Weighted Anderson clusters for a spin-(½, 1, ½, 1, ½) Heisenberg strip with five sites, two triangles and one pentagon per cell

Each cell n ∈ ℤ has spins aₙ, bₙ, cₙ, dₙ and fₙ of lengths ½, 1, ½, 1 and ½ (ħ = 1), and

H = Σₙ [0.5 (aₙ·bₙ + cₙ·dₙ + dₙ·fₙ + fₙ·bₙ₊₁) + aₙ·cₙ + aₙ·dₙ + bₙ·cₙ + cₙ·aₙ₊₁].

Bound the ground-state energy per cell, e, by sharing each coupling among its copies in a finite cluster, equally and then optimally.

Gaps come from the printed, rounded bounds.

If the translates of K add up to H, then e is at least K's lowest level. All bounds are verified and rounded outwards. On the consecutive sites a₁, b₁, c₁, d₁, f₁, a₂, b₂ (written a₁…b₂), equal shares give

K = (1/4) (a₁·b₁ + a₂·b₂) + (1/2) (c₁·d₁ + d₁·f₁ + f₁·b₂) + a₁·c₁ + a₁·d₁ + b₁·c₁ + c₁·a₂.

The lowest sectors of K begin at −3.066 for total spin 0 (13 multiplets), −3.122 for 1 (30), −2.964 for 2 (29) and −1.982 for 3 (17). So e ≥ −3.122.

The lowest multiplet has ⟨a₁·b₁⟩ = −0.10 and ⟨a₂·b₂⟩ = −0.79. To first order, moving part of a positive coupling to a copy with a higher mean raises the level. Optimizing and rounding gives

K = 0.38 a₁·b₁ + 0.12 a₂·b₂ + 0.5 c₁·d₁ + a₁·c₁ + a₁·d₁ + b₁·c₁ + c₁·a₂ + 0.5 d₁·f₁ + 0.5 f₁·b₂.

The lowest sectors of K begin at −2.941 for total spin 0, −3.0442 for 1, −3.040 for 2 and −2.023 for 3. So e ≥ −3.045. This cluster's −3.043 in the table below uses the shares before rounding.

Matrix-product states of bond dimension χ give e ≤ −2.308 (χ = 2), −2.773 (χ = 4), −2.830 (χ = 8), −2.856 (χ = 16), −2.865 (χ = 32) and −2.867 (χ = 48). For 9 of the 20 clusters tried, picked by their results, the table has the lower bound with equal shares, that level's total spin, and the bound with optimized shares. A gap is the distance to −2.867 as a fraction of |e| ≈ 2.867.

cluster | spins | states | equal shares | total spin | gap | optimized | gap | time
a₁…b₂ | 7 | 432 | −3.122 | 1 | 8.9% | −3.043 | 6.1% | 0.03 s
a₁…c₂ | 8 | 864 | −3.219 | 3/2 | 12% | −3.039 | 6.0% | 0.05 s
c₁…f₂ | 8 | 864 | −3.218 | ½ | 12% | −3.041 | 6.1% | 0.04 s
d₁…a₃ | 8 | 864 | −3.158 | 3/2 | 10% | −3.129 | 9.1% | 0.04 s
f₁…b₃ | 8 | 864 | −3.218 | ½ | 12% | −3.041 | 6.1% | 0.04 s
b₁…d₂ | 8 | 1296 | −2.978 | 1 | 3.9% | −2.970 | 3.6% | 0.06 s
a₁…d₂ | 9 | 2592 | −2.999 | ½ | 4.6% | −2.950 | 2.9% | 0.1 s
a₁…f₂ | 10 | 5184 | −3.096 | 1 | 8.0% | −2.938 | 2.5% | 0.3 s
a₁…a₃ | 11 | 10368 | −3.068 | 3/2 | 7.0% | −2.926 | 2.1% | 0.6 s

So −2.926 ≤ e ≤ −2.867. The lower bound comes from the row a₁…a₃, whose shares are listed below. The cluster d₁…a₃, which cuts c₁·d₁, a₁·d₁, c₁·a₂ on the left and a₃·b₃, a₃·c₃, a₃·d₃, f₂·b₃ on the right, leaves an optimized gap of 0.262, which is 2.5 times the 0.103 of b₁…d₂, which cuts a₁·b₁, a₁·c₁, a₁·d₁, f₀·b₁ on the left and c₂·a₃, d₂·f₂ on the right. On a₁…d₂ optimizing gains 0.049. With the rest kept equal, reweighting aₙ·bₙ and cₙ·dₙ alone recovers 13% of the unrounded gain; aₙ·cₙ, aₙ·dₙ and bₙ·cₙ alone, 74% (separate gains need not add up).

On a₁…a₃, the rounded shares below, listed from left to right, prove e ≥ −2.926. At the optimum, some state of the lowest level gives all copies of a term one mean. The means are uncertified.

term | copies' means at equal shares | new shares | common mean at the optimum | trial state
aₙ·bₙ | −0.38, −0.22 | 0.1, 0.4 | −0.222 | −0.230
cₙ·dₙ | −0.31, −0.20 | 0.31, 0.19 | −0.227 | −0.230
aₙ·cₙ | 0.13, 0.06 | 0.38, 0.62 | 0.073 | 0.082
aₙ·dₙ | −0.95, −0.93 | 0.21, 0.79 | −0.916 | −0.919
bₙ·cₙ | −0.93, −0.75 | 0.56, 0.44 | −0.909 | −0.920
cₙ·aₙ₊₁ | −0.17, −0.45 | 0.83, 0.17 | −0.246 | −0.205
dₙ·fₙ | −0.42, −0.97 | 0.47, 0.03 | −0.694 | −0.675
fₙ·bₙ₊₁ | −0.90 | 0.5 | −0.713 | −0.676

With coupling J on aₙ·bₙ, cₙ·dₙ, dₙ·fₙ and fₙ·bₙ₊₁, the cluster a₁…b₂ has these rounded best shares. The upper bounds use χ ≤ 16.

J | equal-share bound | shares of aₙ·bₙ | e ≥ | e ≤
0.25 | −2.711 | 0.22, 0.03 | −2.633 | −2.459
0.75 | −3.644 | 0.55, 0.2 | −3.561 | −3.377
1 | −4.257 | 0.75, 0.25 | −4.169 | −4.016
1.5 | −5.675 | 1.2, 0.3 | −5.594 | −5.486